Forces and potentials from energy bounds for ¹Σg⁺, ³Σu⁺ and ¹Σu⁺ in LiH₂³⁺ (line, R = 2.5 bohr)

Two electrons move in the continuum around fixed nuclei: H(1), Li and H(2) lie on a line in that order, with spacing R, where R = 2.5. In atomic units Ĥ = h₁ + h₂ + 1/r₁₂, with h = −∇²/2 − 1/r_H(1) − 3/r_Li − 1/r_H(2). Energies omit the nuclear repulsion, 2·3/2.5 + 1/5 = 2.6. The point group is D∞h, of whose rotations about the z axis only multiples of 45° are used to sort the states. In each of the sectors ¹Σg⁺ (totally symmetric), ³Σu⁺ (transforming like z) and ¹Σu⁺, the levels are E₀ ≤ E₁ ≤ …, with each multiplet counted once. What does an enclosure of E₀ prove about the exact state?

Bounds are rounded outwards (lower ones and ρ down, upper ones up), and the factor 2λ + 2c − s is rounded up. Relative widths come from the printed numbers.

Certified lower bounds on the levels of h include −5.302 (1σg), −2.122 (1σu), −2.019 (2σg), −1.468 (3σg), −1.350 (2σu) and −0.909 (3σu). Their sums bound the levels of Ĥ, as the repulsion is positive. Bazley's projection, 1/r₁₂ ≥ (Q r₁₂ Q)⁻¹ with Q spanned by the pairs of 45 orbitals, restores part of it:

sector | some low configurations without repulsion | Bazley's E₀ ≥ | Bazley's E₁ ≥
¹Σg⁺ | (1σg)² −10.604, 1σg 2σg −7.321, 1σg 3σg −6.770 | −8.995 | −6.776
³Σu⁺ | 1σg 1σu −7.424, 1σg 2σu −6.652, 1σg 3σu −6.211 | −6.871 | −6.155
¹Σu⁺ | 1σg 1σu −7.424, 1σg 2σu −6.652, 1σg 3σu −6.211 | −6.846 | −6.113

A normalized ψ of K correlated Gaussians has λ = ⟨Ĥ⟩ and r = (Ĥ − λ)ψ. Even with half its kinetic energy, h is certified to stay above −10.9. So with T the electrons' kinetic energy and any s > 0, Ĥ + c ≥ (T + s)/2 for c = 21.8 + s/2. Given ρ ≤ E₁ and μ ≥ ⟨r|(Ĥ + c)⁻¹|r⟩, the weighted Temple inequality bounds λ − E₀ by ε = μ(ρ + c)/(ρ − λ). Where Bazley's bound on E₀ is closer, ε is the distance to that. The part χ of ψ orthogonal to the exact state lies above ρ and has ⟨χ|Ĥ − E₀|χ⟩ ≤ ε, so ‖χ‖² ≤ b = ε/(ρ − λ) and ⟨χ|T|χ⟩ ≤ τ = 2ε + (2λ + 2c − s)b. By hydrogen's inequality ⟨χ|1/r|χ⟩ ≤ ‖χ‖‖∇χ‖, its 1/r₁₂ is at most √(bτ), and its Σ1/r over both electrons twice that. For an operator A ≥ 0, √⟨A⟩ obeys the triangle inequality, so the exact mean lies between the two values (√⟨ψ|A|ψ⟩ ± √⟨χ|A|χ⟩)², once the larger is divided by 1 − b. Each step is rounded outwards, with μ covering the rounding of λ, and each ± has one more unit in its last digit for the rounding of the root before it.

¹Σg⁺ has ρ = −6.776, s = 5 and c = 24.3. Some smaller bases give:

K | λ | μ | ε | b | τ | √(T in ψ) ± √τ | exact T
16 | −8.8803 | 0.00129 | 0.0108 | 0.00514 | 0.155 | 2.697 ± 0.395 | [5.2, 9.7]
32 | −8.880918 | 0.000119 | 0.000991 | 0.000471 | 0.0142 | 2.697 ± 0.121 | [6.6, 8.0]
64 | −8.8809612 | 5.51×10⁻⁶ | 0.0000459 | 2.19×10⁻⁵ | 0.000658 | 2.6972 ± 0.0258 | [7.13, 7.42]

At K = 128 (12 s), λ = −8.88096307 and μ = 4.20×10⁻⁷. Rounding up, ε = 0.00000350, b = 0.00000350/2.10496307 = 1.67×10⁻⁶, τ = 2·0.00000350 + 25.84·1.67×10⁻⁶ = 5.02×10⁻⁵ and √(bτ) = 9.16×10⁻⁶.

A | mean in ψ | its root ± √(bound in χ) | exact mean | relative width
T | 7.274789 | 2.69718 ± 0.00710 | [7.236, 7.314] | 1.1%
1/r₁₂ | 1.566478 | 1.25159 ± 0.00304 | [1.558, 1.575] | 1.1%
Σ1/r_H(1) | 0.801169 | 0.89508 ± 0.00430 | [0.793, 0.809] | 2.0%
Σ1/r_Li | 5.373297 | 2.31804 ± 0.00430 | [5.353, 5.394] | 0.76%

³Σu⁺ has ρ = −6.155, s = 5 and c = 24.3. Some smaller bases give:

K | λ | μ | ε | b | τ | √(T in ψ) ± √τ | exact T
16 | −6.8630 | 0.00497 | 0.0080 | 0.0113 | 0.354 | 2.283 ± 0.596 | [2.8, 8.4]
32 | −6.8649 | 0.000686 | 0.0061 | 0.00860 | 0.270 | 2.283 ± 0.521 | [3.1, 8.0]
64 | −6.86520 | 3.97×10⁻⁵ | 0.00102 | 0.00144 | 0.0451 | 2.283 ± 0.214 | [4.2, 6.3]

At K = 128 (11 s), λ = −6.8652154 and μ = 3.65×10⁻⁶. Rounding up, ε = 0.0000933, b = 0.0000933/0.7102154 = 0.000132, τ = 2·0.0000933 + 29.87·0.000132 = 0.00413 and √(bτ) = 0.000739.

A | mean in ψ | its root ± √(bound in χ) | exact mean | relative width
T | 5.21306 | 2.2832 ± 0.0644 | [4.92, 5.52] | 12%
1/r₁₂ | 0.50347 | 0.7096 ± 0.0273 | [0.465, 0.544] | 16%
Σ1/r_H(1) | 1.02349 | 1.0117 ± 0.0386 | [0.94, 1.11] | 17%
Σ1/r_Li | 3.51159 | 1.8739 ± 0.0386 | [3.36, 3.66] | 8.5%

¹Σu⁺ has ρ = −6.113, s = 5 and c = 24.3. Some smaller bases give:

K | λ | μ | ε | b | τ | √(T in ψ) ± √τ | exact T
16 | −6.834 | 0.00555 | 0.012 | 0.0167 | 0.524 | 2.289 ± 0.725 | [2.4, 9.3]
32 | −6.8371 | 0.000604 | 0.0089 | 0.0123 | 0.386 | 2.290 ± 0.623 | [2.7, 8.6]
64 | −6.83740 | 4.51×10⁻⁵ | 0.00114 | 0.00158 | 0.0496 | 2.290 ± 0.224 | [4.2, 6.4]

At K = 128 (11 s), λ = −6.8374230 and μ = 3.70×10⁻⁶. Rounding up, ε = 0.0000929, b = 0.0000929/0.7244230 = 0.000129, τ = 2·0.0000929 + 29.93·0.000129 = 0.00405 and √(bτ) = 0.000723.

A | mean in ψ | its root ± √(bound in χ) | exact mean | relative width
T | 5.24562 | 2.2903 ± 0.0638 | [4.95, 5.55] | 11%
1/r₁₂ | 0.50365 | 0.7097 ± 0.0270 | [0.466, 0.543] | 15%
Σ1/r_H(1) | 1.03614 | 1.0179 ± 0.0382 | [0.95, 1.12] | 16%
Σ1/r_Li | 3.50481 | 1.8721 ± 0.0382 | [3.36, 3.65] | 8.3%

The total energy E is E₀ ∈ [λ − ε, λ] plus the centres' own 2.6. The virial theorem gives the force on a uniform stretch, −R dE/dR = E + ⟨T⟩:

state | E | E + ⟨T⟩ | dE/dR | the frame tends to
¹Σg⁺ | [−6.2810, −6.2809] | [0.9550, 1.0331] | [−0.414, −0.382] | expand
³Σu⁺ | [−4.2654, −4.2652] | [0.6546, 1.2548] | [−0.51, −0.26] | expand
¹Σu⁺ | [−4.2376, −4.2374] | [0.7124, 1.3126] | [−0.53, −0.28] | expand

The exact means are ordered (with overlapping ones in braces) as follows.
T: {³Σu⁺, ¹Σu⁺} < ¹Σg⁺
1/r₁₂: {³Σu⁺, ¹Σu⁺} < ¹Σg⁺
Σ1/r_H(1): ¹Σg⁺ < {³Σu⁺, ¹Σu⁺}
Σ1/r_Li: {³Σu⁺, ¹Σu⁺} < ¹Σg⁺